Casimir bounds for spins 1/2 on a polyhedron of 4 triangles and 9 quadrilaterals

All 13 sites have spin s = 1/2. H = Σ J Sᵢ·Sⱼ over 24 bonds:
J = 2 on 2–3, 2–7, 3–4, 4–5, 5–6, 6–7
J = 1 on the path 7–8–…–13, 1–2, 1–4, 1–6, 3–10, 3–12, 5–8, 5–12, 7–10, 8–13, 9–11, 9–13, 11–13
Bound E₀, the lowest of its 8192 energies, by splitting H into solvable pieces.

Bounds are rounded outwards (lower ones down, upper ones up). Gaps, the slack and its shares come from the printed numbers.

If H is a sum of pieces, E₀ is at least the sum of their lowest eigenvalues. S(A) sums the spins on the sites A, so S(A)² = Σ s(s+1) + 2Σ Sᵢ·Sⱼ. Two such spins of sizes a and b, coupled to c (written a ⊗ b → c), have S(A)·S(B) = [c(c+1) − a(a+1) − b(b+1)]/2. Images are under the 6 symmetries generated by (2 4)(5 7)(9 13)(10 12) and (2 6)(3 5)(8 10)(11 13).

Minimizing each bond, E₀ ≥ −18×(1/2)×(1/2 + 1) − 6×2×(1/2)×(1/2 + 1) = −22.5. That would need S₃·S(2,4,10,12) = −4×0.75 = −3, below its minimum −1.5.

A star is a site with some of its neighbours. A linear program shares the couplings among stars:
  S₃·S(2,4,10,12) ≥ −(1/2)×(2 + 1) = −1.5; likewise S₅·S(4,6,8,12) and S₇·S(2,6,8,10)
  S₂·S(1,3,7) ≥ −(1/2)×(3/2 + 1) = −1.25; likewise S₄·S(1,3,5) and S₆·S(1,5,7)
  0.5 S₉·S(8,10,11) ≥ −0.5×(1/2)×(3/2 + 1) = −0.625 [6 images]
Pairs in several pieces get their full J: 2×1 = 2 on 2–3; 2×0.5 = 1 on 8–9, 9–11 (and pairs equivalent by symmetry). So E₀ ≥ −3×1.5 − 3×1.25 − 6×0.625 = −12. No weights do better: ⟨Sᵢ·Sⱼ⟩ = −0.25 on 1–2, 1–4, 1–6, 3–10, 3–12, 5–8, 5–12, 7–8, 7–10, 9–11, 9–13, 11–13; −0.5 on 2–3, 2–7, 3–4, 4–5, 5–6, 6–7, 8–9, 8–13, 9–10, 10–11, 11–12, 12–13 obeys all such inequalities at this energy. But it makes S(8,9,13)² = 2.25 + 2×(−2×0.5 − 0.25) = −0.25, below its minimum 0.75.

Adding triangles:
  S₃·S(2,4,10,12) ≥ −(1/2)×(2 + 1) = −1.5; likewise S₅·S(4,6,8,12) and S₇·S(2,6,8,10)
  S₂·S(1,3,7) ≥ −(1/2)×(3/2 + 1) = −1.25; likewise S₄·S(1,3,5) and S₆·S(1,5,7)
  0.5 S(8,9,13)² ≥ 0.5×(1/2)×(3/2) = 0.375; likewise S(9,10,11)² and S(11,12,13)²
Pairs in several pieces get their full J: 2×1 = 2 on 2–3 (and pairs equivalent by symmetry). Subtract the squares' s(s+1) terms, 4.5×0.75 = 3.375. So E₀ ≥ −3×1.5 − 3×1.25 + 3×0.375 − 3.375 = −10.5. Bicliques such as S(1,3)·S(2,4) gain nothing.

Any state's mean energy bounds E₀ from above. A collinear state with 2, 4, 6, 8, 10, 12 down frustrates 9–11, 9–13, 11–13 and gives −6×0.5 − 15×0.25 + 3×0.25 = −6. In a coupled state Sᵢ acts as gᵢS(A) (projection theorem), with g = 1 at first. Joining A to B adds the energy K times the product S(A)·S(B), where K = Σ J gᵢgⱼ over the bonds between them:
  Align S(1,3,5) to 3/2: g = 1/3.
  Align S(2,6) to 1: g = 1/2.
  Align S(4,12) to 1: g = 1/2.
  Align S(8,10) to 1: g = 1/2.
  S₁₁ with S₁₃, 1/2 ⊗ 1/2 → 0: product (0 − 0.75 − 0.75)/2 = −0.75, K = 1, energy −0.75.
  S(8,10) with S₉, 1 ⊗ 1/2 → 1/2: product (0.75 − 2 − 0.75)/2 = −1, K = 2×1×(1/2) = 1, energy −1; g scales by (2 − 1)/0.75 = 4/3 and −1/3.
  S(2,6) with S(8,9,10), 1 ⊗ 1/2 → 3/2: product (3.75 − 2 − 0.75)/2 = 0.5, K = 0, energy 0; g scales by (2 + 0.5)/3.75 = 2/3 and 1/3.
  S(2,6,8,9,10) with S₇, 3/2 ⊗ 1/2 → 1: product (2 − 3.75 − 0.75)/2 = −1.25, K = 2×2×(1/3) + 2×1×(2/9) = 16/9, energy −20/9; g scales by (3.75 − 1.25)/2 = 5/4 and −1/4.
  S(2,6…10) with S(4,12), 1 ⊗ 1 → 2: product (6 − 2 − 2)/2 = 1, K = 0, energy 0; g scales by 1/2 and 1/2.
  S(1,3,5) with S(2,4,6…10,12), 3/2 ⊗ 2 → 1/2: product (0.75 − 3.75 − 6)/2 = −4.5, K = 2×1×(5/24)×(1/3) + 3×1×(1/4)×(1/3) + 2×2×(5/24)×(1/3) + 2×2×(1/4)×(1/3) + 2×1×(5/36)×(1/3) = 59/54, energy −59/12.
So E₀ ≤ −0.75 − 1 − 20/9 − 59/12 = −80/9, with S = 1/2 carried by S(1…10,12).

method | certified E₀ | relative gap to −9.5095
24 bonds | ≥ −22.5000 | 137%
+ 115 stars | ≥ −12.0000 | 26%
+ 4 triangles | ≥ −10.5000 | 10%
+ 12 bicliques | ≥ −10.5000 | 10%
+ mixtures of S(A)², S(B)², S(A)·S(B) on pairs, ≤ 6 connected sites, stars or bicliques (0.1 s) | ≥ −10.5000 | 10%
SDP, ⟨O†O⟩ ≥ 0 for O linear in the spins (20 moments, <0.1 s) | ≥ −18.5966 | 95.6%
SDP, O quadratic (414 moments, 0.3 s) | ≥ −9.8442 | 3.5%
collinear | ≤ −6.0000 | 37%
coupled | ≤ −8.8888 | 6.5%
diagonalization (blocks ≤ 572, 0.1 s) | −9.5096 to −9.5095 | 0

Uncertified ⟨Sᵢ·Sⱼ⟩, averaged over images, in one of the degenerate ground states (coupled state in brackets): −0.376 (−0.333) on 1–2, −0.398 (−0.368) on 2–3, −0.292 (−0.287) on 3–10, −0.184 (−0.167) on 8–9, −0.250 (−0.250) on 9–11. The last split's slack, −9.5095 + 10.5 = 0.9905, divides among its pieces by how far their means in that state (from unrounded correlations) exceed their minima:
piece | mean | minimum | share with images
0.5 S(8,9,13)² | 0.508 | 0.375 | 40%
S₃·S(2,4,10,12) | −1.38 | −1.5 | 36%
S₂·S(1,3,7) | −1.172 | −1.25 | 24%

Diagonalization finds S = 1/2 for the ground state. It puts other total spins, led by 3/2, above −8.5576, so at least 0.9519 higher.